He₂³⁺ at a bond length of 4, lowest σu state: a lower bound from the local energy, built term by term

An electron moves around two fixed nuclei on the z axis: A, of charge 2, at z = −2, and B, of charge 2, at z = 2. Its distances are a from A and b from B. E is the lowest level with angular momentum 0 about the z axis that is odd in z. In atomic units, without the constant Coulomb energy between A and B,
  H = −∇²/2 + V, with V = −2/a − 2/b.
A large variational calculation gives E ≈ −2.49442 (computed), and the continuum for this symmetry starts at 0. The task is to prove a lower bound without a basis set.

Use the prolate spheroidal coordinates λ = (a + b)/4 and μ = (a − b)/4, and let p = λ² − μ², so that λ ≥ 1, −1 ≤ μ ≤ 1 and V = −2λ/p. The lowest state is unique and has no nodes beyond those that its symmetry forces, so it is χ times a function of λ and μ that is even in μ, where χ = z. As ∇²χ = 0, ∇²(χf) = χΔf, where Δf = ∇²f + 2∇χ·∇f/χ. Then
  |∇λ|² = (λ² − 1)/(4p), |∇μ|² = (1 − μ²)/(4p), ∇λ·∇μ = 0, Δλ = λ/p − 1/(2λp), Δμ = 1/(2μp) − μ/p.

The local energy of φ = χ exp(−S) is
  W = Hφ/φ = V + ΔS/2 − |∇S|²/2.
For any state ψ of this form, integration by parts gives ⟨ψ|H − W|ψ⟩ = ∫|∇ψ − ψ∇φ/φ|²/2 ≥ 0, so E ≥ inf W (Barta's inequality). Here S must be finite inside the region. It may have cusps, but no kink across a surface, which would add a delta function to W. W is concave in the coefficients of S, so optimizing them is a convex problem with one constraint for each configuration, and only a few constraints are active. Adding a multiple of f to S changes W at the rate Δf/2 − ∇S·∇f. It can raise the best bound by at most its coefficient times the sum of these rates, weighted by the active constraints' Lagrange multipliers. Limits are for ε → 0⁺. Where W diverges, the constraint is that its leading coefficient is not negative, and the rates are those of that coefficient. The rates use the printed coefficients. Multipliers and optimized values are only computed. The multipliers add up to 1, apart from those where W diverges, and negligible ones are left out. “Proved” means that W ≥ the bound, with its denominators cleared, was verified rigorously for all configurations by Bernstein subdivision. Proved bounds are rounded down, and the gaps and their percentages come from the bounds and E as printed.

Start with S = αλ, for which
  W = −α/(4λp) − α²(λ² − 1)/(8p) + (α − 4)λ/(2p).
With α = 8, E ≥ −8 is proved, which leaves a gap of 5.5 to the computed E.
At the optimum, the active constraints are:
  (1) λ = 1/ε + 1, μ = 0 (far away, in the midplane): W → −α²/8, multiplier 1
  (2) λ = 1 + ε, μ = 1 (at B): εW → α/8 − 1, multiplier 16

Each new term comes from a scan of simple ones, with constants sized from the variational wave function. Every candidate in turn is added, with all the coefficients roughly optimized, and one is picked by how much of the gap it closes, with a penalty for a long Δf. The other candidates shown are sampled afterwards, favouring those that gain, but leaving out any that beat it or nearly tie. Pairs of the candidates shown are tried too, though some may be skipped. A pair is kept only if it looks clearly better than those tried that include the term picked and have no tiny coefficient. The search also tries dropping a term that it added earlier, or changing any constant in it. These tries are reported only when they are adopted.

Round 1. About 14 candidates are tried for a term βf, including these:
  f = ln(0.5 + λ), Δf = (−2/(λ(0.5 + λ)) + 4λ/(0.5 + λ) − (λ² − 1)/(0.5 + λ)²)/(4p).
  f = 1/(4 + μ) + 1/(4 − μ), Δf = −4(48 − 79μ² + μ⁴)/((λ² − μ²)(μ² − 16)³).
  f = μ²/λ, Δf = 3(1/λ − 2μ²/λ)/(2p).
  f = ln(λ), Δf = (3 − 1/λ²)/(4p).
With all the coefficients optimized again:
  f | rates at (1), (2) | weighted sum | best β | bound
  ln(0.5 + λ) | 0, 0.083 | 1.3 | 2.1 | −6.2
  1/(4 + μ) + 1/(4 − μ) | 0, −0.0089 | −0.14 | −48 | −3.0
  μ²/λ | 0, −0.38 | −6.1 | −1.7 | −2.8
  ln(λ) | 0, 0.13 | 2.1 | 0.97 | −6.2
Keep μ²/λ, so that S = αλ + βμ²/λ.
With β = −1.7 and α = 3.9, E ≥ −2.8 is proved, which leaves a gap of 0.31.
At the optimum, the active constraints are:
  (1) λ = 1.216, μ = 1 (on the axis, 0.43 from B): multiplier 0.6
  (2) λ = 1, μ = 0.77 (between A and B, 0.46 from B): W = −0.29645β² + 2500α/4071 − 929β/2714 − 20000/4071, multiplier 0.4
Constraint (1) lies on μ = 1, where
  W = β/(4λ³) + β/(4λ³(λ² − 1)) − (α + 4β)/(4λ(λ² − 1)) + (α − 4)λ/(2(λ² − 1)) − (α − β/λ²)²/8.

Round 2. About 12 candidates are tried for a term γf, including these:
  f = μ², Δf = (3 − 5μ²)/(2p).
  f = ln(1 + λ), Δf = (3λ − 2)/(4λ(λ² − μ²)).
  f = μ⁴/λ², Δf = (10μ²/λ² − μ⁴/λ⁴ − 15μ⁴/λ²)/(2p).
  f = 1/(4 + μ) + 1/(4 − μ).
With all the coefficients optimized again:
  f | rates at (1), (2) | weighted sum | best γ | bound
  μ² | −1.0, 1.0 | −0.2 | −0.88 | −2.64
  ln(1 + λ) | −0.216, 0.307 | −0.0068 | −1.8 | −2.79
  μ⁴/λ² | −0.60, 1.4 | 0.2 | 0.18 | −2.78
  1/(4 + μ) + 1/(4 − μ) | −0.037, 0.036 | −0.0078 | −24 | −2.65
Keep μ², so that S = αλ + βμ²/λ + γμ².
With γ = −0.88, β = −0.7 and α = 4.6, E ≥ −2.645 is proved, which leaves a gap of 0.15.
At the optimum, the active constraints are:
  (1) λ = 1.35, μ = 1 (on the axis, 0.70 from B): multiplier 0.46
  (2) λ = 1, μ = 0.85 (between A and B, 0.30 from B): multiplier 0.45
  (3) λ = 1/ε + 1, μ = 0 (far away, in the midplane): W → −α²/8, multiplier 0.09
Constraint (2) lies on λ = 1, where
  W = β/4 + γ/4 + (α + 2β + 2γ − 8)/(4(1 − μ²)) − (5β + 4γ)μ²/(4(1 − μ²)) − (2βμ + 2γμ)²/8.

Round 3. About 9 candidates are tried for a term δf, including these:
  f = ln(0.5 + λ + μ) + ln(0.5 + λ − μ), Δf = (−2/(λ(0.5 + λ + μ)) + 2/(μ(0.5 + λ + μ)) + 4(λ − μ)/(0.5 + λ + μ) + (μ² − λ²)/(0.5 + λ + μ)² − 2/(λ(0.5 + λ − μ)) − 2/(μ(0.5 + λ − μ)) + 4(λ + μ)/(0.5 + λ − μ) + (μ² − λ²)/(0.5 + λ − μ)²)/(4p).
  f = ln(λ² + μ²), Δf = (2 + 3λ² + 3μ²)/(2(λ² + μ²)²).
  f = 1/(2 + μ) + 1/(2 − μ), Δf = −2(12 − 19μ² + μ⁴)/((λ² − μ²)(μ² − 4)³).
  f = μ⁴/λ².
  f = ln(0.5 + λ).
  f = ln(1 + λ + μ) + ln(1 + λ − μ), Δf = (−2/(λ(1 + λ + μ)) + 2/(μ(1 + λ + μ)) + 4(λ − μ)/(1 + λ + μ) + (μ² − λ²)/(1 + λ + μ)² − 2/(λ(1 + λ − μ)) − 2/(μ(1 + λ − μ)) + 4(λ + μ)/(1 + λ − μ) + (μ² − λ²)/(1 + λ − μ)²)/(4p).
  f = ln(λ).
With all the coefficients optimized again:
  f | rates at (1), (2), (3) | weighted sum | best δ | bound
  ln(0.5 + λ + μ) + ln(0.5 + λ − μ) | −0.93, 1.2, 0 | 0.11 | 0.43 | −2.621
  ln(λ² + μ²) | −0.86, 1.3, 0 | 0.19 | 0.41 | −2.608
  1/(2 + μ) + 1/(2 − μ) | −0.27, 0.30, 0 | 0.011 | 1.2 | −2.628
  μ⁴/λ² | 0.087, 0.63, 0 | 0.32 | 0.23 | −2.564
  ln(0.5 + λ) | −0.39, 0.60, 0 | 0.091 | 1.5 | −2.587
  ln(1 + λ + μ) + ln(1 + λ − μ) | −0.62, 0.89, 0 | 0.12 | 1.1 | −2.610
  ln(λ) | −0.55, 0.90, 0 | 0.15 | 0.72 | −2.585
Keep μ⁴/λ², so that S = αλ + βμ²/λ + γμ² + δμ⁴/λ².
With δ = 0.23, γ = −0.9, β = −1.02 and α = 4.53, E ≥ −2.567 is proved, which leaves a gap of 0.073.
At the optimum, the active constraints are:
  (1) λ = 1.41, μ = 1 (on the axis, 0.82 from B): multiplier 0.47
  (2) λ = 1, μ = 0.76 (between A and B, 0.48 from B): multiplier 0.47
  (3) λ = 1/ε + 1, μ = 1 (far away, on the axis, on the side of B): W → −α²/8, multiplier 0.06
  (4) λ = 1 + ε, μ = 1 (at B): εW → α/8 − 3β/8 − γ/4 − 3δ/4 − 1, multiplier 0.96
Constraint (3) lies on λ = 1/ε + 1, where
  W → −α²/8.

Round 4. About 7 candidates are tried for a term ηf, including these:
  f = 1/(1.3 + μ) + 1/(1.3 − μ), Δf = −13000(507 − 745μ² + 100μ⁴)/((100μ² − 169)³(λ² − μ²)).
  f = ln(λ² + μ²).
  f = ln(λ).
  f = ln(0.5 + λ).
  f = ln(0.5 + λ + μ) + ln(0.5 + λ − μ).
With all the coefficients optimized again:
  f | rates at (1), (2), (3), (4) | weighted sum | best η | bound
  1/(1.3 + μ) + 1/(1.3 − μ) | −2.8, 3.2, 0, −1.4 | −1.2 | −0.030 | −2.544
  ln(λ² + μ²) | −0.84, 1.3, 0, 0 | 0.22 | 0.30 | −2.530
  ln(λ) | −0.55, 0.59, 0, 0.13 | 0.14 | 0.40 | −2.528
  ln(0.5 + λ) | −0.39, 0.39, 0, 0.083 | 0.080 | 0.83 | −2.529
  ln(0.5 + λ + μ) + ln(0.5 + λ − μ) | −0.96, 0.35, 0, 0.5 | 0.19 | 0.48 | −2.518
Keep ln(0.5 + λ + μ) + ln(0.5 + λ − μ), so that S = αλ + βμ²/λ + γμ² + δμ⁴/λ² + η(ln(0.5 + λ + μ) + ln(0.5 + λ − μ)).
With η = 0.5, δ = 0.37, γ = −1.3, β = −0.508 and α = 4.1, E ≥ −2.52 is proved, which leaves a gap of 0.026.
A further scan has too few forms of term left, so stop here.

In all, S = 4.1λ − 0.508μ²/λ − 1.3μ² + 0.37μ⁴/λ² + 0.5(ln(0.5 + λ + μ) + ln(0.5 + λ − μ))
gives E ≥ −2.52. The gap is 0.46% of the first one, and 1.0% of the binding energy. Optimized, all the terms give −2.518, and leaving out one that was added earlier would give:
  without μ²/λ: −2.531
  without μ²: −2.72
  without μ⁴/λ²: −2.621